Certified bond orders and charges of the nonatetraenyl anion in the Pariser–Parr–Pople model

The neutral parent is C₉H₁₁, with the SMILES [CH2]C=CC=CC=CC=C. Its nine carbons, numbered in that order, have one π orbital each, and the eight bonds are 1–2–…–9. The Hamiltonian is H = −t Σ hᵢⱼ + U Σ nᵢ↑nᵢ↓ + Σ Vᵢⱼ(nᵢ − 1)(nⱼ − 1), where hᵢⱼ = Σσ (c†ᵢσ cⱼσ + h.c.) hops along a bond. Here t = 2.4 eV and U = 8 eV. The geometry is idealized as flat, with bonds of 1.4 Å and 120° angles; 1–2–3–4, 2–3–4–5, 3–4–5–6, 4–5–6–7, 5–6–7–8 and 6–7–8–9 are trans. The last sum has each pair of atoms once. At r Å apart, Vᵢⱼ is the screened form U/(2√(1 + 0.6117r²)) rounded to 0.01 eV, which at the shortest distances gives 2.70 eV at 1.40 Å, 1.87 eV at 2.42 Å and 1.31 eV at 3.70 Å.

Consider the lowest state of this finite lattice model with 10 π electrons and total spin S = Sᶻ = 0, or the equal mixture if there are several. We bound its expectation values of 11 local operators X, such as h₁₂, n₅, n₂↑n₂↓ and S₁·S₂. A bond's order is ⟨hᵢⱼ⟩/2.

Bounds are rounded outwards (lower ones down, upper ones up, after a tiny safety margin that can shift even round values). Ratios and percentages come from the printed numbers.

The Hückel levels are ±4.565, ±3.883, ±2.821, ±1.483 and 0 eV, so 10 free electrons close a shell below a gap of 1.483 eV. Atom by atom, the frontier orbitals are (0.45, 0, −0.45, 0, 0.45, 0, −0.45, 0, 0.45) at 0 eV and (0.43, −0.26, −0.26, 0.43, 0, −0.43, 0.26, 0.26, −0.43) at 1.483 eV. A Lanczos vector of spin 0 over 15,876 determinants shows that the lowest singlet has ⟨H⟩ ≤ −10.0156 eV, against −8.2238 eV for the best determinant found, a correlation energy of 1.7918 eV. So that singlet's ⟨X⟩ lies between the least and greatest values over all moments that obey its ceiling on ⟨H⟩, make ⟨A†B⟩ a positive semidefinite matrix, and have ⟨A†Z⟩ = 0 for Z = Σnᵢ − 10 and the total Sᶻ and S⁺. They are also invariant under spin rotations and the symmetry (1↔9, 2↔8, 3↔7, 4↔6). A and B run over 1, cᵢσ, nᵢ, nᵢ↑nᵢ↓, cᵢ↑cᵢ↓ and the spins Sᵢ and the families below, together with adjoints, spin-rotated images and i ↔ j.

level | added | moments | ⟨H⟩ ≥ | room under the ceiling | room/correlation energy | seconds for all X
1 | nᵢ↓cᵢ↑ on the 9 atoms | 202 | −12.1261 | 2.1105 | 118% | 2.3
2 | c†c and cc on all 36 pairs (the D, Q and G conditions) | 1110 | −10.4183 | 0.4027 | 22% | 140
3 | Sᶻᵢcⱼ↑ + S⁻ᵢcⱼ↓ on the 8 bonds; nᵢcⱼ↑ on the 8 bonds; c†ⱼ↓cᵢ↑cᵢ↓ on the 8 bonds | 1712 | −10.2977 | 0.2821 | 16% | 220
4 | stationarity conditions, ⟨[H, A†B]⟩ = 0, true of any eigenstate, for A and B of the form cᵢ↑ or nᵢ↓cᵢ↑ | 1764 | −10.2957 | 0.2801 | 16% | 230

Each end of each interval on ⟨X⟩ has its own verified certificate.

X | free electrons | level 1 | level 2 | level 3 | level 4 | symmetry-averaged trial state
h₁₂ | 1.655 | [0.55, 1.93] | [1.07, 1.73] | [1.155, 1.698] | [1.221, 1.647] | 1.512
h₂₃ | 1.063 | [0.19, 1.71] | [0.65, 1.34] | [0.711, 1.291] | [0.821, 1.188] | 0.972
h₃₄ | 1.365 | [0.31, 1.78] | [0.89, 1.52] | [0.972, 1.479] | [1.036, 1.396] | 1.291
h₄₅ | 1.231 | [0.38, 1.42] | [0.87, 1.33] | [0.928, 1.308] | [0.970, 1.262] | 1.156
h₁₂ − h₂₃ | 0.592 | [−0.99, 1.59] | [−0.19, 1.02] | [−0.080, 0.939] | [0.086, 0.767] | 0.540
n₂ | 1.000 | [0.67, 1.52] | [0.87, 1.25] | [0.904, 1.215] | [1.009, 1.123] | 1.044
n₅ | 1.200 | [0.48, 1.75] | [0.86, 1.45] | [0.916, 1.402] | [1.045, 1.272] | 1.185
n₂↑n₂↓ | 0.250 | [0.01, 0.56] | [0.09, 0.33] | [0.109, 0.311] | [0.143, 0.269] | 0.195
n₅↑n₅↓ | 0.360 | [−0.01, 0.76] | [0.07, 0.49] | [0.104, 0.451] | [0.149, 0.378] | 0.292
S₁·S₂ | −0.257 | [−0.69, 0.69] | [−0.51, −0.22] | [−0.488, −0.246] | [−0.470, −0.262] | −0.392
S₂·S₃ | −0.106 | [−0.65, 0.65] | [−0.33, −0.03] | [−0.285, −0.051] | [−0.272, −0.060] | −0.142

Level 4 proves that bond 1–2 has a higher order than 2–3, that the interaction lowers ⟨S₁·S₂⟩, that atom 5 has a negative π charge and that atom 2 has a negative π charge. No level proves that the interaction lowers ⟨n₂↑n₂↓⟩, as in the trial state. Subtracting level 4's intervals of h₁₂ and h₂₃ would give [0.033, 0.826], 1.16 times as wide as bounding the difference itself. Stationarity narrows the intervals by 9% for S₂·S₃ up to 63% for n₂.

A worse trial state raises the ceiling. At level 3 the interval for h₂₃ then grows like this:

ceiling raised by | room | interval | width/√room
0 | 0.2821 | [0.711, 1.291] | 1.1
0.3 | 0.5821 | [0.570, 1.404] | 1.1
0.8 | 1.0821 | [0.398, 1.530] | 1.1
4 | 4.2821 | [−0.297, 1.890] | 1.1

From the first row to the third, the width goes as the room to the power 0.50, near the ½ expected if the least energy at fixed ⟨X⟩ is quadratic in ⟨X⟩.